A Delsarte–Yudin test of orthogonal simplices with 6 and 7 vertices as a ground state of 1/r³ on S¹⁰

N = 13 classical particles lie on the unit sphere in ℝ¹¹, and r is the chord between two. The energy E sums 1/r³ over all 78 pairs, and E₀ is its minimum. The candidate is the vertices of regular simplices of 6 and 7 points, centred at 0 in mutually orthogonal subspaces.

Bounds are rounded outwards (lower ones down, upper ones up). Unlike other decimals, differences from a bound (also as percentages) use its printed value, and shares of the slack are rounded so that they add up.

The simplices contain 15 pairs with inner product −1/5 and 21 pairs with inner product −1/6, and the other 42 pairs are orthogonal.

With t = x·y = 1 − r²/2, a pair has f(t) = 1/(2 − 2t)^(3/2). The zonal polynomials of S¹⁰ are P₁ = t, P₂ = (11t² − 1)/10, P₃ = (13t³ − 3t)/10, P₄ = (65t⁴ − 26t² + 1)/40, P₅ = (17t⁵ − 10t³ + t)/8, … Decimals are calculated from unrounded values, and then rounded.
t | partners n (mean) | f | P₂ | P₃ | P₄ | P₅
−1/5 | 30/13 | 0.268957 | −7/125 | 31/625 | 1/625 | −49/3125
−1/6 | 42/13 | 0.280566 | −5/72 | 19/432 | 85/10368 | −953/62208
0 | 84/13 | 0.353553 | −1/10 | 0 | 1/40 | 0
So E/N = ½ Σ n f = 1.90581. The candidate's structure factors S_k = 1 + Σ n P_k are S₁ = 0, S₂ = 1/3900, S₃ = 11309/9000, S₄ = 257411/216000, S₅ = 0.91432, so it's a 1-design. Any configuration's S_k are sums of squares, and for h = Σ c_k P_k,
2E/N = 13c₀ − h(1) + Σ n (f − h) + Σ_(k≥1) c_k S_k.
A bound needs h ≤ f and c₁, c₂, … ≥ 0.

Interpolating f at its own −1/5, −1/5, −1/6, −1/6, 0, 0 gives Newton coefficients 0.268957, 0.336196, 0.36192, 0.362773, 0.415483, 0.462375, and h = 0.429597 + 0.741386 P₁ + 0.876522 P₂ + 0.79418 P₃ + 0.464343 P₄ + 0.217588 P₅. It proves E₀/N ≥ 1.0305, and misses the candidate by (c₂S₂ + c₃S₃ + c₄S₄ + c₅S₅)/2 ≈ 0.875.

In an ideal 2-design, the 12 partners would have Σt = −1, Σt² = 2/11. Radau quadrature puts them at −1 and the root of 121t + 9, that is at −1, −0.0744, with weights 0.12, 11.88. Let h touch f nearby. The divided differences of f at −1, −1/13, −1/13 are
order 0: 0.125, 0.316357, 0.316357
order 1: 0.207304, 0.440641
order 2: 0.252782
Newton's products expand as
t + 1 = 1 + P₁
(t + 1)(t + 1/13) = 24/143 + (14/13) P₁ + (10/11) P₂
So h = 0.374729 + 0.47953 P₁ + 0.229801 P₂. The slack f − h = (t + 1)(t + 1/13)² f⁽³⁾(ξ)/6 is nonnegative, like every derivative of f. Hence E₀/N ≥ (13c₀ − h(1))/2 ≈ (13 × 0.374729 − 1.08406)/2, and
1.8937 ≤ E₀/N ≤ 1.9059.

These bounds differ by 0.0122, which is 1.6% of the 0.780 saved over random positions. Of the slack, 28.6% comes from t = −1/5, 22.9% from t = −1/6, 48.2% from t = 0 and 0.3% from S₂. The candidate is not a ground state: numerical descent reaches a verified E/N ≤ 1.9045, which is below the candidate's E/N by 0.00131, or 11% of the gap. So 1.8937 ≤ E₀/N ≤ 1.9045.

Lower degrees give 1.881 (degree 1, contacts at −0.083).